Three proposed lower bounds for one electron and charges 2 and 1/2 at R = 1.2

In atomic units and in the continuum, h = −∇²/2 − 2/r₁ − 1/(2r₂), with the centres fixed 1.2 apart. E is its lowest level.
Test these claims.
(a) exp(−2r₁ − r₂/2) has the local energy −17/8 − cos θ, with θ the angle at the electron. Where r₁ = r₂ = 1.2, θ = 60°, and the electron is mostly closer, so E ≥ −17/8 − 1/2.
(b) By Teller's theorem the total energy, with the repulsion 1/1.2, is at least that of the separated parts, so E ≥ −2 − 1/1.2.
(c) The 1s orbital of the first centre is that atom's exact ground state, so perturbing it to first order gives E ≥ −2 − (1/2)·(1 − 3.4·e^(−4.8))/1.2.

Final and intermediate bounds are rounded outwards (lower ones down, upper ones up) unless marked otherwise, with their coefficients and those of P rounded in the safe direction. The gap comes from the printed bounds.

1. A bound that holds. Put ξ = (r₁ + r₂)/1.2, η = (r₂ − r₁)/1.2, x = (1 − η)/2 and ψ = (ξ + c)^σ·e^(βη − pξ)P(x), with σ = 3/(2p) − 1. Then hψ/ψ + 2p²/1.2² = (GP/P − f)/(2r₁r₂), where y = 1/(ξ + c),
f = σ[2pc + σ + 1 − 2(p(c² − 1) + cσ)y + (σ − 1)(c² − 1)y²] and GP = x(1 − x)(4(p² − β²)P + 4βP′ − P″) + (1 − 2x)((2β − 1.8)P − P′).
By Barta's inequality, P > 0 and GP ≥ P·max f prove that h is at least −2p²/R², with R the distance between the centres. P comes from the power series, and a polynomial is nonnegative on [0, 1] if its coefficients' running sums are.
At p = 1.34, σ = 3/2.68 − 1 ≈ 0.11940, and c = 0.96 gives f ≤ 0.441 − 0.002y + 0.009y² ≤ 0.443 for 0 < y ≤ 1/1.96.
With β = 1, P = 1 − 0.25x + 0.33x² + 0.18x³ has GP − 0.443P = 0.007 + 0.02315x + 0.04181x² + 3.350052x³ − 2.70936x⁴ − 0.572832x⁵, with running sums 0.007, 0.03015, 0.07196, 3.422012, 0.712652, 0.13982.
So E ≥ −2·1.34²/1.2² = −4489/1800 ≥ −2.4939.

2. A trial state. Take e^(−1.27ξ)Y with Y = 1 + η + 0.7η² + 0.3η³. The volume element is (ξ² − η²)dξ dη. So for charges Z₁ and Z₂ and a decay rate w in ξ, ⟨h⟩ = 2⟨w²(ξ² − 1) + (1 − η²)Y′²/Y² − R(Z₁ + Z₂)ξ − R(Z₁ − Z₂)η⟩/(R²⟨ξ² − η²⟩), with separate averages over ξ and η. The weight e^(−2.54ξ) on ξ > 1 gives ⟨ξ⟩ = 177/127 and ⟨ξ²⟩ = 33829/16129. Also
Y² = 1 + 2η + 2.4η² + 2η³ + 1.09η⁴ + 0.42η⁵ + 0.09η⁶ and (1 − η²)Y′² = 1 + 2.8η + 2.76η² − 0.28η³ − 2.95η⁴ − 2.52η⁵ − 0.81η⁶.
The weight Y² has mean 1777/875 on |η| < 1, and gives ⟨η⟩ = 5915/10662, ⟨η²⟩ = 2570/5331 and ⟨(1 − η²)Y′²/Y²⟩ = 2125/3554. So
⟨h⟩ ≈ 2(1.27²·1.0974 + 0.597918 − 3·1.39370 − 1.8·0.554774)/(1.2²(2.09740 − 0.482086)), and ⟨h⟩ ≤ −2.4176.

3. The claims.
(a) comes to −2.625. That's true, as E ≥ −2.4939, but the argument fails. Barta's bound needs the least local energy anywhere, however unlikely the place. On the axis beyond either centre θ = 0, which gives −25/8.
(b) comes to −2.8333 (rounded up). That's true, as E ≥ −2.4939, but the argument fails. Teller's theorem is about the Thomas–Fermi functional, not the Schrödinger equation.
(c) comes to −2.4051 (rounded down), and is false: the trial state lies at least 0.0125 below it. E is concave in the second charge, so its tangent is an upper bound.

Result: −2.4939 ≤ E ≤ −2.4176. The gap is 3.2% of the trial state's total binding, 2.4176.